Stark shift of 1,3-benzodioxole at 10 kV/cm

Treat 1,3-benzodioxole (SMILES c1ccc2c(c1)OCO2) as a rigid rotor with principal axes a, b and c, ignoring nuclear spin. Its calculated dipole (B3LYP/def2-SVPD) is 0.43 D along the a axis. With no angular momentum about the field, a state is a function of the field's direction n = (x, y, z) in the frame (a, b, c). In GHz, with its rounded rotational constants, a coupling of 0.5034 per D·kV/cm and L = −i n×∇ on the unit sphere,

H = 3.81 L_x² + 1.6 L_y² + 1.14 L_z² − 2.16x.

Bound its lowest eigenvalue E, and how well 10 kV/cm orients the dipole. All claims are about this model, not about experiment.

Bounds, including derived ones and any figure marked "at least", are rounded outwards (lower ones down, upper ones up). Gaps and percentages come from the printed bounds.

The field term alone gives E ≥ −2.16. To use the kinetic energy, take Barta's bound E ≥ min Hψ/ψ with ψ = exp(k·n). The linear part of this local energy is (2.74k_x − 2.16)x, when k_y = k_z = 0, and the rest is −3.81(n×k)_x² − 1.6(n×k)_y² − 1.14(n×k)_z². Cancelling the linear part, with k ≈ (0.788, 0, 0), proves E ≥ −0.995. The better choice k = (0.6, 0, 0) has

Hψ/ψ ≈ −0.516x − 0.4104y² − 0.576z².

Add 0.577(x² + y² + z² − 1), which is zero, and complete the squares:

0.577(x − 0.4471)² + 0.1666y² + 0.001z² − 0.6924.

Done in exact fractions, this gives E ≥ −0.693.

From above, k = (0.7, 0, 0) has |⟨n⟩| = coth 2|k| − 1/(2|k|) = 0.415209, with |k| = 0.700000, and energy (0.415209/0.700000)(1.37·0.7² − 2.16·0.7). Hence E ≤ −0.4986.

For a convergent ladder, keep the spherical harmonics up to J, and within the rest replace the field term by its minimum, −2.16. That lowers H and leaves only shell J + 1 coupled; higher shells lie above 1.14(J + 2)(J + 3) − 2.16. At J = 0 the coupled levels solve E = −2.16²/[3(0.580 − E)], the rest of shell 1 lies at 2.790 and 3.250, and the bound is the least of all these.

J | lower | Ritz (upper) | gap/|E| | time
0 | −1.00 | 0 | 199% | 300 ms
1 | −0.509 | −0.482 | 5.4% | 7 ms
2 | −0.50209 | −0.50189 | 0.040% | 6 ms
3 | −0.50205743 | −0.50205694 | 9.8×10⁻⁵% | 7 ms
4 | −0.50205739 | −0.50205738 | 2.0×10⁻⁶% | 8 ms

So the exponentials miss E by 38% from below and 0.69% from above, and the ladder passes them at J = 1 and J = 2. Second-order perturbation theory, −(2.16²/2.74)/3 = −0.5676, is too low by at least 0.065. Harmonic libration about the field, with quanta 2.219 and 2.629, gives half their sum less 2.16, or 0.264, too high by at least 0.76.

E is concave in the field, and its slope against the relative field is −2.16⟨cos⟩, for the angle between dipole and field. At 9.9 and 10.1 kV/cm it is at least −0.493061 and −0.511113, against at most −0.502057 midway. So (−0.493061 + 0.502057)/0.01 ≤ 2.16⟨cos⟩ ≤ (−0.502057 + 0.511113)/0.01, and for 1,3-benzodioxole ⟨cos⟩ lies in [0.4164, 0.4193]. The next eigenvalue of this H, 2.74 above E without a field, lies in [3.011302, 3.011303] by the last row's matrices, which is 3.51335 to 3.51337 above it.

Gaps and ratios use the printed bounds unless stated. Intermediate decimals and uncertified values are each rounded from full precision. The comparisons with E use the table's best bounds, which are tighter than the worked exponentials'.